Testing a 2-RDM bound against second-order perturbation theory: 8 electrons in 6 orbitals of the anion C=[C-]C=N

The anion C₃H₄N⁻ (SMILES C=[C-]C=N, with its heavy atoms numbered from the left). Bond lengths in Å: C1–C2 1.31; C2–C3 1.36; C3–N 1.32. We keep 8 electrons in 6 localized RHF/6-31G orbitals, and freeze the other 22. Filled in the mean field: 1 = sp(N), 2 = π(C3–N), 3 = π(C1–C2), 4 = π(C2–C3). Empty: 5 = π*(C2–C3–N), 6 = π*(C1–C2).

H = Σ h_pq E_pq + ½ Σ (pq|rs)(E_pq E_rs − δ_qr E_ps), where E_pq = a_p†a_q + b_p†b_q, and a and b annihilate up and down electrons. Our bounds are for this finite model, defined by these rounded integrals, with h_pq = h_qp, (pq|rs) = (qp|rs) = (rs|pq) and all others zero. Repulsion integrals under 3 were replaced by their mean field. All energies are in millihartree.
h11 = −2800, h22 = −2569, h33 = −1991, h44 = −2264, h55 = −2126, h66 = −1862, h12 = −2, h13 = −7, h14 = −8, h16 = 10, h23 = −2, h24 = −55, h25 = −168, h26 = −11, h36 = 279, h45 = 23, h46 = 14, h56 = 6
(11|11) = 740, (11|22) = 522, (11|33) = 169, (11|44) = 224, (11|55) = 369, (11|66) = 189, (22|22) = 528, (22|33) = 185, (22|44) = 264, (22|55) = 415, (22|66) = 211, (33|33) = 452, (33|44) = 345, (33|55) = 261, (33|66) = 456, (44|44) = 483, (44|55) = 395, (44|66) = 417, (55|55) = 489, (55|66) = 318, (66|66) = 520
(12|12) = 55, (15|15) = 23, (24|24) = 17, (25|25) = 103, (34|34) = 11, (35|35) = 3, (36|36) = 129, (45|45) = 92, (46|46) = 20, (56|56) = 8
(11|13) = −3, (11|14) = 3, (11|16) = 4, (11|24) = −15, (11|25) = 141, (11|26) = 4, (11|36) = −31, (11|45) = −54, (11|46) = −4, (22|24) = 3, (22|25) = 91, (22|26) = 4, (22|36) = −36, (22|45) = −67, (22|46) = −3, (33|13) = 4, (33|16) = −3, (33|24) = −11, (33|25) = −35, (33|36) = 26, (33|45) = 62, (44|13) = 3, (44|16) = −4, (44|25) = −65, (44|36) = −92, (44|45) = 69, (55|24) = 26, (55|25) = −33, (55|36) = −70, (55|45) = −42, (66|13) = 5, (66|16) = −5, (66|24) = −11, (66|25) = −47, (66|36) = −39, (66|45) = 82
(12|14) = −8, (12|15) = 34, (14|15) = −5, (24|25) = −26, (24|45) = −29, (25|36) = 13, (34|35) = 5, (34|46) = −13, (34|56) = −8, (35|46) = −7, (35|56) = −5, (36|45) = −25, (46|56) = 11

To see why a bound on the energy E of the lowest singlet is loose, we weaken the correlation. Let F = Σ ε_p n_p, where ε is the diagonal of the Fock matrix, and replace H by F + λ(H − F). Does the bound get the energy right to second order in λ, and which conditions make it do so? The variational 2-RDM (two-electron reduced density matrix) lower bound, or bootstrap, is a semidefinite program. Its unknowns are the one- and two-body moments (expectation values), and it minimizes ⟨H⟩ under conditions that the true state meets. The moments that it finds, the minimizer, need not be those of any state. They can be taken real, and averaged over spin rotations. We start with the sum rules ⟨N⟩ = 8, ⟨E_pq N⟩ = 8⟨E_pq⟩ and ⟨S²⟩ = 0, and with ⟨O†O⟩ ≥ 0 for every O that removes two electrons (the P condition), adds two (Q) or moves one (G). At each step we try further conditions, shortlist them by their results, and from that list keep the cheapest that gains at least nine tenths as much as the best, as λ → 0 when we aim at weak coupling and otherwise at λ = 1. But if we aim at weak coupling and some get the second order right, we keep the cheapest of those.

For orbital 1, say, α1 = a1†a1, β1 = b1†b1, α1′ = 1 − α1, n1 = E11, m1 = 2 − n1, S1 is its spin, and z1, s1 and d1 project on zero, single and double occupation. A configuration lists the number of electrons in each orbital. The upper bound comes from a trial state, here the lowest singlet eigenvector, at −10419.354. Its main configurations, with their weights rounded down, are 222200 94.8%, 220202 2.4%, 202220 1.0%, 222020 0.92%, 221111 0.22%, 221201 0.08%. Numbers are computed in floating point unless they are called proved. Proved bounds are rounded outwards. Unproved energies and gains can be off by 1 in their last digit, as we round them so that they add up. Working uses the printed numbers, an expectation value given without working uses the unrounded moments, and a 0 may be a small number rounded.

The ε_p = h_pp + Σ_i [2(pp|ii) − (pi|pi)], summed over filled i, are −285, −171, −152, −143, 533 and 535. The mean-field determinant has ⟨H⟩ = −10375.
Second-order perturbation theory lowers the energy by λ² times the sum over excitations of a squared matrix element divided by the rise in F. That is 129²/1374 ≈ 12.11 for 33→66, 103²/1408 ≈ 7.53 for 22→55, 92²/1352 ≈ 6.26 for 44→55, 4(7² − (−7)·(−25) + 25²)/1363 ≈ 1.46 for 34→56, 4·13²/1391 ≈ 0.49 for 23→56, 23²/1636 ≈ 0.32 for 11→55, 20²/1356 ≈ 0.29 for 44→66 and 0.01 for the rest, which add up to 28.47.

At λ = 1, ½ and ¼, the lowest singlet's energy less the determinant's, divided by λ², is −44.354, −34.434 and −31.132. The gaps that P, Q and G leave, divided by λ², are 2.073, 0.924 and 0.735. Their limit as λ → 0 comes from another semidefinite program, for the first- and second-order changes in the moments, and is 0.638. It isn't zero, so P, Q and G get even the second-order energy wrong.

Step 1. We aim at weak coupling, and look at λ = ¼, with the lowest eigenvector there as the trial state. We show a few of the moments, rounded, in units of 10⁻⁶. We mostly pick ones that differ a lot from the trial state's, or that a test below depends on.
moment | meaning | trial state | minimizer
z4 | π(C2–C3) empty | 353 | 387
m3n5 | holes in π(C1–C2) times electrons in π*(C2–C3–N) | 104 | 334
n5n6 | electrons in π*(C2–C3–N) times electrons in π*(C1–C2) | 103 | 420
S3·S4 | spin correlation of π(C1–C2) and π(C2–C3) | −24 | −32
S4·S5 | spin correlation of π(C2–C3) and π*(C2–C3–N) | −50 | −40
E54² | a pair from π(C2–C3) to π*(C2–C3–N) | −36644 | −37619
E53E64 | electrons from π(C1–C2) to π*(C2–C3–N) and from π(C2–C3) to π*(C1–C2) | −3488 | 2937
Against the trial state, the minimizer changes the terms of H that move no electrons by +0.048. Among the others, it saves most on moving two electrons from π(C1–C2) and π(C2–C3) to π*(C2–C3–N) and π*(C1–C2) (−0.032), then a pair from π(C2–C3) to π*(C2–C3–N) (−0.022), then a pair from π(C1–C2) to π*(C1–C2) (−0.017).
With K = n5 + n6 electrons excited, ⟨K(K − 1)⟩/⟨K⟩ would be 1 for double excitations alone. It is 1.00 in the trial state and 1.21 in the minimizer, whose excitations come in larger bunches.

To leading order, a double excitation's probability is the square of its amplitude, the moment that moves two electrons from given filled to given empty spin orbitals. So the sum of those squares, divided by half the number of excited electrons, should be at most 1 to that order. It is 0.998 in the trial state and 1.035 in the minimizer, which gets more amplitude than it pays for in excited electrons.

To find the numbered tests, we scan thousands of simple inequalities at the minimizer, and pick a few that it breaks, favouring short ones with a large estimated gain.

(1) An odd number of electrons in π*(C2–C3–N) leaves a net spin. With Y = n5 − 1 and T = 2 S4 + S5, Y + 2Tz is odd, so its square is at least 1, and averaging over rotations gives 3Y² + 4T² ≥ 3.
⟨Y²⟩ = ⟨1 − n5 + 2 d5⟩ = 1000000 − 1612 + 2(759) = 999906
⟨T²⟩ = ⟨3 s4 + ¾ s5 + 4 S4·S5⟩ = 3(35) + ¾(94) + 4(−40) = 15.5
⟨3Y² + 4T² − 3⟩ = 3(999906) + 4(15.5) − 3000000 = −220, which is impossible. The trial state gives 125. Mixing in 220/345 ≈ 64% of the trial state would repair it, so alone it can close at most that much of the gap.

(2) The spin of π(C2–C3) can't pair fully with π(C1–C2) and π*(C2–C3–N) at once. They have spin j ≤ 1, and its product with a spin ½ is at least −(j + 1)/2. So S4·(S3 + S5) ≥ −s4.
⟨s4 + S3·S4 + S4·S5⟩ = 35 + (−32) + (−40) = −37, which is impossible. The trial state gives 3.5.

Erdahl's T1 condition is ⟨O†O + OO†⟩ ≥ 0 for any sum O of products of three annihilators. The three-body terms cancel. T2 is like T1, but for products of a creator followed by two annihilators. T2′ extends T2 by letting each of its two squares add its own single annihilators, on any of the same orbitals, to O. Three sets in braces give the orbitals for each of O's three factors. Doublet or quartet limits O to that spin. We can ask that a few orbitals have a positive reduced density matrix, with only the electron numbers and spins that the other orbitals can complete. Its higher moments are new unknowns, shared with any other condition on those orbitals.
A condition's cost is its number of Lagrange multipliers: one for an equation or inequality, and r(r + 1)/2 for each spin block with r rows, which makes 2034 for P, Q and G.
Several candidates are chosen in advance, with each factor on all the filled or all the empty orbitals. They include two blocks of T2′ that we already expect, together, to get the second order right. To search for good orbitals for another condition, we estimate the gains of many choices at the λ that we look at, solve with up to three of the most promising, and list the best at that λ. Other candidates may just take the orbitals of a numbered test. In all we solve with 14 conditions, and list 13.
condition | cost | gap/λ² at 1 | at ½ | at ¼ | as λ → 0
(1) alone | 1 | 2.073 | 0.900 | 0.677 | 0.560
(2) alone | 1 | 2.056 | 0.854 | 0.670 | 0.577
quartet T1 | 210 | 2.073 | 0.924 | 0.735 | 0.638
T2 on {3,4}†{4,6}{3,4,5} | 308 | 1.453 | 0.237 | 0.102 | 0.078
density matrices of {1,4,5}, {2,4,5}, {3,4,5} and {3,4,6} | 364 | 0.731 | 0.097 | 0.017 | 0.000
T2′ on {1,2,3,4}†{5,6}{5,6} | 416 | 1.838 | 0.437 | 0.168 | 0.001
density matrix of {3,4,5,6} | 507 | 0.275 | 0.038 | 0.007 | 0.000
T2′ on {3,4}†{4,6}{3,4,5} | 520 | 1.449 | 0.214 | 0.079 | 0.053
T2 on {5,6}†{1,2,3,4}{1,2,3,4} | 606 | 2.073 | 0.924 | 0.735 | 0.638
T2 on {5,6}†{1,2,3,4}{5,6} | 664 | 1.863 | 0.470 | 0.222 | 0.101
T2′ on {5,6}†{1,2,3,4}{1,2,3,4} | 1068 | 1.957 | 0.465 | 0.181 | 0.001
T2′ on {1,2,3,4}†{5,6}{5,6} plus T2′ on {5,6}†{1,2,3,4}{1,2,3,4} | 1484 | 1.825 | 0.436 | 0.168 | 0.000
T2 on {1,2,3,4}†{1,2,3,4}{5,6} | 2608 | 1.148 | 0.154 | 0.043 | 0.006
The cheapest that gets the second order right, to these digits, is the density matrices of {1,4,5}, {2,4,5}, {3,4,5} and {3,4,6}. We keep the density matrices of {1,4,5}, {2,4,5}, {3,4,5} and {3,4,6}.

Step 2. We aim at full strength, and look at λ = 1. The unit is now 10⁻⁴.
moment | meaning | trial state | minimizer
m3n6 | holes in π(C1–C2) times electrons in π*(C1–C2) | 1064 | 1100
m4n6 | holes in π(C2–C3) times electrons in π*(C1–C2) | 64 | 112
n5n6 | electrons in π*(C2–C3–N) times electrons in π*(C1–C2) | 57 | 101
E63² | a pair from π(C1–C2) to π*(C1–C2) | −3147 | −3180
E63E54 | electrons from π(C1–C2) to π*(C1–C2) and from π(C2–C3) to π*(C2–C3–N) | 745 | 843
Against the trial state, the minimizer changes the terms of H that move no electrons by +1.78. Among the others, it saves most on moving two electrons from π(C1–C2) and π(C2–C3) to π*(C2–C3–N) and π*(C1–C2) (−0.58), then a pair from π(C1–C2) to π*(C1–C2) (−0.42), then a pair from π(C3–N) to π*(C2–C3–N) (−0.28).

(3) This tests the amplitude for moving two electrons from π(C1–C2) and π*(C2–C3–N) to π(C2–C3) and π*(C1–C2) with the T1 operators u = a3b4a6, v = a3b3a5 and w = b3a4a6, writing (u,v) for ⟨u†v + vu†⟩.
(u,u) = ⟨α3β4α6 + α3′β4′α6′⟩ = ⟨½ n6 + ¼ m3m4 − ¼ m3n6 − ¼ m4n6 − ⅓ S3·S4 + ⅓ S3·S6 − ⅓ S4·S6⟩ = ½(586) + ¼(75) − ¼(1100) − ¼(112) − ⅓(−10) + ⅓(−20) − ⅓(5) = 3.75
(v,v) = ⟨α3β3α5 + α3′β3′α5′⟩ = ⟨½ n5 + z3 − ½ m3n5⟩ = ½(485) + 266 − ½(89) = 464
(w,w) = ⟨β3α4α6 + β3′α4′α6′⟩ = ⟨½ n6 + ¼ m3m4 − ¼ m3n6 − ¼ m4n6 − ⅓ S3·S4 − ⅓ S3·S6 + ⅓ S4·S6⟩ = ½(586) + ¼(75) − ¼(1100) − ¼(112) − ⅓(−10) − ⅓(−20) + ⅓(5) ≈ 20.4
(u,v) = ⟨a6†b4†b3a5⟩ = ⟨⅓ E43E65 + ⅙ E63E45⟩ = ⅓(259) + ⅙(−214) ≈ 51
(u,w) = ⟨−a3†b4†b3a4⟩ = ⟨⅔ S3·S4⟩ = ⅔(−10) ≈ −6.7
(v,w) = ⟨−a4†a6†a5a3⟩ = ⟨−⅙ E43E65 + ⅙ E63E45⟩ = −⅙(259) + ⅙(−214) ≈ −79
For O = 7u − v − w, (O,O) = 49(3.75) + 464 + 20.4 − 14(51) − 14(−6.7) + 2(−79) ≈ −110, which is impossible. The trial state gives 165.

Braces limit O to some orbitals.
We solve with 10 conditions, and list 7.
condition | cost | gap/λ² at 1 | at ½ | at ¼ | as λ → 0
T1 on {3}{3,4}{5,6} | 24 | 0.698 | 0.097 | 0.017 | 0.000
T1 on {1,2,3,4}{5,6}{5,6} | 146 | 0.706 | 0.095 | 0.017 | 0.000
density matrix of {3,4,5,6} | 507 | 0.236 | 0.034 | 0.007 | 0.000
T2 on {5,6}†{1,2,3,4}{5,6} | 664 | 0.674 | 0.092 | 0.017 | 0.000
T1 on {2,3,4,5,6} | 875 | 0.447 | 0.069 | 0.014 | 0.000
density matrices of {2,3,5,6} and {3,4,5,6} | 1014 | 0.107 | 0.017 | 0.004 | 0.000
T2′ on {5,6}†{1,2,3,4}{1,2,3,4} | 1068 | 0.730 | 0.097 | 0.017 | 0.000
We keep the density matrices of {2,3,5,6} and {3,4,5,6}.

At λ = 1 the gap is now 0.107, and the error in the second-order energy has gone from 0.638 to 0.000. Leaving out each addition in turn would lose 0.043 and 0.624 at λ = 1. For comparison, P, Q and G would leave 0.487 with all of T1 at a cost of 2695, or 0.014 with all of T2′ at a cost of 30201.

For the conditions that we kept, the Lagrange multipliers write H as a constant plus terms with nonnegative expectation values (a sum-of-squares certificate, too long to print). Rounding them and the trial state, checking in exact arithmetic and rounding the result outwards proves −10419.462 ≤ E ≤ −10419.353.
Evaluating the certificate in the trial state shows where the remaining gap is, rounded so as to add up: 0.003 in P, 0.006 in Q, 0.068 in G, 0.007 in the density matrices of {1,4,5}, {2,4,5}, {3,4,5} and {3,4,6} and 0.023 in the density matrices of {2,3,5,6} and {3,4,5,6}.